A gap by homotopy, when a simple bound is too crude: 5 electrons in 5 orbitals of the radical cation of isopentane

C₅H₁₂⁺, the radical cation of isopentane (SMILES CCC(C)C, with its heavy atoms numbered from the left). Bond lengths in Å: C3–H11 1.12; C5–H16 1.09; C5–H17 1.10. We keep 5 electrons in 5 localized ROHF/6-31G orbitals of the doublet, and freeze the other 36. Filled in the mean field: 1 = σ(C5–H17), 2 = σ(C5–H16). Half filled: 3 = σ(C3–H11). Empty: 4 = σ*(C5–H17), 5 = σ*(C5–H16).
H = Σ h_pq E_pq + ½ Σ (pq|rs) (E_pq E_rs − δ_qr E_ps), where E_pq = a†_p↑ a_q↑ + a†_p↓ a_q↓. It is defined by these rounded integrals, in millihartree, with h_pq = h_qp and (pq|rs) = (qp|rs) = (rs|pq). Any others are small, and are set to zero.
h11 = −2554, h22 = −2562, h33 = −1712, h44 = −1692, h55 = −1690, h12 = −153, h13 = −119, h14 = −200, h15 = −51, h23 = 61, h24 = −49, h25 = −192, h34 = −3, h45 = −14
(11|11) = 630, (11|22) = 407, (11|33) = 267, (11|44) = 607, (11|55) = 408, (22|22) = 668, (22|33) = 250, (22|44) = 416, (22|55) = 628, (33|33) = 397, (33|44) = 252, (33|55) = 243, (44|44) = 636, (44|55) = 418, (55|55) = 640
(12|12) = 21, (13|13) = 40, (14|14) = 145, (15|15) = 19, (23|23) = 11, (24|24) = 20, (25|25) = 156, (34|34) = 16, (35|35) = 5, (45|45) = 19
(11|12) = 28, (11|13) = 91, (11|14) = 8, (11|15) = 9, (11|23) = −9, (11|24) = 21, (11|25) = 93, (11|34) = −22, (11|35) = −3, (11|45) = 7, (22|12) = 32, (22|13) = 35, (22|14) = 93, (22|15) = 25, (22|23) = −52, (22|24) = 14, (22|25) = −2, (22|34) = 17, (22|35) = 7, (22|45) = 8, (33|12) = −9, (33|13) = −42, (33|14) = 18, (33|15) = −2, (33|23) = 18, (33|24) = −3, (33|25) = 26, (33|34) = 19, (33|35) = −9, (33|45) = −7, (44|12) = 24, (44|13) = 94, (44|14) = −14, (44|15) = 7, (44|23) = −15, (44|24) = 16, (44|25) = 99, (44|34) = −28, (44|35) = −5, (44|45) = 3, (55|12) = 24, (55|13) = 37, (55|14) = 97, (55|15) = 18, (55|23) = −49, (55|24) = 9, (55|25) = −20, (55|34) = 18, (55|35) = 10, (55|45) = 3
(12|13) = 10, (12|14) = 4, (12|15) = 18, (12|23) = −1, (12|24) = 18, (12|25) = 6, (12|34) = −2, (12|35) = 3, (12|45) = 16, (13|14) = −14, (13|15) = 3, (13|23) = −8, (13|24) = 5, (13|25) = 14, (13|34) = −13, (13|35) = 2, (13|45) = 3, (14|15) = 3, (14|23) = −8, (14|24) = 1, (14|25) = 41, (14|34) = 42, (14|35) = −3, (14|45) = −3, (15|24) = 15, (15|25) = −1, (15|34) = −1, (15|35) = 4, (15|45) = 17, (23|24) = 2, (23|25) = 6, (23|34) = −1, (23|35) = −1, (23|45) = 2, (24|25) = 3, (24|34) = −3, (24|35) = 3, (24|45) = 17, (25|34) = 8, (25|35) = −20, (25|45) = −3, (34|35) = −2, (34|45) = −3, (35|45) = 4

The aim is a proved window on the lowest doublet level, starting from an operator below H whose levels can be written down. The exact low levels and their states were computed first, by diagonalization. No proof relies on them, but they were used to pose the problem, and help to choose where to start, which bounds to try or keep and when to stop. A ket such as |2ud0u⟩ is the normalized, spin-adapted configuration with those occupations n1, n2, …, where u and d are single electrons that raise and lower the running spin by ½ (Condon–Shortley phases, creators in orbital order). Numbers are shown rounded, so 0.00 need not be exactly zero, and bounds are rounded outwards. Any number whose inputs aren't all shown comes from unrounded values, and a list of the lowest or largest may stop within a tie.

Setting up
E₁ ≤ E₂ ≤ … are the levels of H on the 75 doublet configurations of 5 electrons.
Measure energies from ⟨22u00|H|22u00⟩ = 2h11 + 2h22 + h33 + (11|11) + (22|22) + 4(11|22) + 2(11|33) + 2(22|33) − 2(12|12) − (13|13) − (23|23) = −2·2554 − 2·2562 − 1712 + 630 + 668 + 4·407 + 2·267 + 2·250 − 2·21 − 40 − 11 = −8077. The mean field of |22u00⟩, F_pq = h_pq + Σ_r n_r [(pq|rr) − ½(pr|rq)], has F11 = −884, F22 = −856.5, F33 = −530.5, F44 = 433, F55 = 447.5, F12 = −98, F13 = 22, F23 = −10 and F34 = 8.5, with the rest at most 5.5 in size.
The lowest diagonal energies:
  |22u00⟩ at 0
  ⟨2u200|H|2u200⟩ = F33 − F22 + ½(33|33) − (22|33) + ½(23|23) = −530.5 + 856.5 + ½·397 − 250 + ½·11 = 280 (σ(C5–H16) → σ(C3–H11))
  ⟨u2200|H|u2200⟩ = F33 − F11 + ½(33|33) − (11|33) + ½(13|13) = −530.5 + 884 + ½·397 − 267 + ½·40 = 305 (σ(C5–H17) → σ(C3–H11))
  |2ud0u⟩ at 770.5, |u2du0⟩ at 842.5

A trial state for E₁
Let ψ be the normalized lowest state in a trial space of selected configurations, with the mean μ (an upper bound), the residual r = (H − μ)ψ and the variance σ² = |r|². Select |22u00⟩. Then μ = 0.0 and σ² = 54800. Adding a configuration f, with residual r and Δ = H_ff − μ, should lower μ by the second-order gain √(Δ²/4 + r²) − Δ/2 ≈ r²/Δ. Each addition cancels its share of σ², but brings new residuals.
Candidates to add:
  |20u02⟩ (σ(C5–H16)² → σ*(C5–H16)²): r = 156, Δ = 1716, gain 14, share 44%
  |u2020⟩: r = −42, Δ = 1805, gain 0.98, share 3%
  |uduud⟩: r = −48, Δ = 1584.5, gain 1.5, share 4%
  |02u20⟩ (σ(C5–H17)² → σ*(C5–H17)²): r = 145, Δ = 1762, gain 12, share 38%
Add |20u02⟩ and |02u20⟩, the best two of these for μ. Then μ = −25.7 and σ² = 9760. If the first level is E and the second is at least β > μ, then ⟨(H − E)(H − β)⟩ ≥ 0 gives Temple's bound E ≥ μ − σ²/(β − μ), whose last term is the loss.

Dropping every square
For any occupations ν, put ρ_pp = n_p − ν_p and, for p < q, ρ_pq = E_pq + E_qp. With a and b running over these pairs, H = c + Σ u_a ρ_a + W, where W = ½ Σ (a|b) ρ_a ρ_b and u_pq = h_pq + Σ_r [ν_r (pq|rr) − ½(pr|rq)]. Any part of W with a positive definite matrix is a sum of squares and can be dropped, as in Onsager's argument.
Take ν from |22u00⟩, so that u_pq = F_pq + ½ Σ_r (ν_r − 1)(pr|rq):
  u11 = −884 + ½(630 + 21 − 145 − 19) = −640.5
  u22 = −856.5 + ½(21 + 668 − 20 − 156) = −600
  u33 = −530.5 + ½(40 + 11 − 16 − 5) = −515.5
  u44 = 433 + ½(145 + 20 − 636 − 19) = 188
  u55 = 447.5 + ½(19 + 156 − 19 − 640) = 205.5
  u12 = −98 + ½(28 + 32 − 1 + 1) = −68
  u13 = 22 + ½(91 − 1 − 42 − 4) = 44
  u14 = 12, u15 = −1, u23 = −19.5, u24 = 3, u25 = 10, u34 = 14.5, u35 = −4.5, u45 = 4
There W has the mean ½ Σ (pq|pq)⟨ρ_pq²⟩ = ½·40 + 145 + 19 + ½·11 + 20 + 156 + ½·16 + ½·5 = 376, so c = −376. The rounded matrix (a|b) is positive definite, by an exact check, once 1 is added to each (pq|pq) with p < q. As ρ_pq² ≤ 4, this shows that W ≥ −½·1·4·10 = −20. That leaves the one-electron operator 2600.5 + Σ u_pq E_pq. Rotating the orbitals to diagonalize u turns its diagonal into −694.7, −576.2, −485.8, 187.7 and 206.5. The lowest fillings in this sector:
  22100, one doublet: 2600.5 − 2·694.7 − 2·576.2 − 485.8 = −427.1
  21200, one doublet: −427.06 + 576.2 − 485.77 = −336.6
  12200, one doublet: −427.1 + 694.7 − 485.8 = −218.2
  22010, one doublet: −427.1 + 485.8 + 187.7 = 246.4
  22001, one doublet: −427.1 + 485.8 + 206.5 = 265.2
So E₁ ≥ −428, E₂ ≥ −337, E₃ ≥ −219 and E₄ ≥ 246. With β = −337, which isn't above μ, there's no bound yet.

Putting the squares back gradually
Call that one-electron operator B. As V = H − B ≥ 0, every level of H(s) = B + sV rises with s. So start from a level of B that is high enough, and raise s, so that the level below rises towards it. A lower bound on that level there holds for all larger s, which leaves one level fewer to follow (Goerisch's and Plum's homotopy).
The eigenvalues θ₁ ≤ θ₂ ≤ … of H in a trial space of selected configurations (Ritz values) bound the levels from above. Their unit vectors φ_k, with the largest coefficient positive, have residuals r_k = (H − θ_k)φ_k outside that space. Lehmann's bound is Temple's for m states at once. If level m + 1 is at least β > θ_m, then levels 1 to m are at least the eigenvalues, in order, of the matrix L_kl = θ_k δ_kl − r_k·r_l/√((β − θ_k)(β − θ_l)). For every s, select the 70 configurations with at most three electrons moved from |22u00⟩. Each bound is L's top eigenvalue. At each stage, scan all the remaining s up to 1, in steps of 0.02, and take the one with the highest bound plus 15s, which favours long steps. The rows show that s, up to two others near it and the one nearest the estimate. The homotopy was run from each of B's levels 3 to 8, in each of two trial spaces. The run below was picked, among those of at most four stages that raise s at least twice, for a wide gap at a low cost.
At s = 0, θ₃ = −218 belongs to 0.82|u2200⟩ + 0.56|2u200⟩ + …, in which ⟨V⟩ = 605. So it should reach β = 246 near s = 464/605 = 0.77. From the scan:
  s = 0.7: θ₃ = 193.4, L33 = 193.4 − 7.57/52.6 = 193.3, level 3 ≥ 193
  s = 0.76: θ₃ = 227.3, L33 = 227.3 − 9.83/18.7 = 226.8, level 3 ≥ 226
  s = 0.78: θ₃ = 238.6, L33 = 238.6 − 10.7/7.40 = 237.2, level 3 ≥ 237
  s = 0.8: θ₃ = 249.8, too far
Take s = 0.78, so E₃ ≥ 237.
At s = 0.78, θ₂ = 51 belongs to 0.75|2u200⟩ − 0.65|u2200⟩ + …, in which ⟨V⟩ = 503. So it should reach β = 237 near s = 0.78 + 186/503 = 1.15. From the scan:
  s = 0.94: θ₂ = 131.8, L22 = 131.8 − 72.4/105 = 131.1, level 2 ≥ 131
  s = 1: θ₂ = 161.8, L22 = 161.8 − 84.2/75.2 = 160.7, level 2 ≥ 160
Take s = 1, so E₂ ≥ 160.

Closing the window on E₁
With β = 160, E₁ ≥ −25.7 − 9760/186 = −79. From here, aim for a window of at most 5 on E₁.

Improving the trial state for E₁
The largest |r| are 50 on |u2020⟩, 47 on |uduud⟩ and 27 on |ududu⟩. Totals above each cut:
  above 20: six configurations, gain 4.0, share 75%
  above 10: 14 configurations, gain 5.4, share 94%
  above 5: 20 configurations, gain 5.7, share 98%
  above 3: 26 configurations, gain 5.7, share 99.2%
This step's goal is to bring the window on E₁ below 4.6. Of the cuts on |r| that were tried (30, 20, 10 and 5), take the highest that meets the goal. Add all above 10, and then any whose new residuals are above it, which takes the trial space from three to 18 configurations. Then μ = −30.99 and σ² = 548. So E₁ ≥ −30.994 − 548/191 = −33.87.

Result
So E₁ lies in [−33.87, −30.99], a window of 2.88. Diagonalization gives E₁ = −31.328 and E₂ = 162 (computed).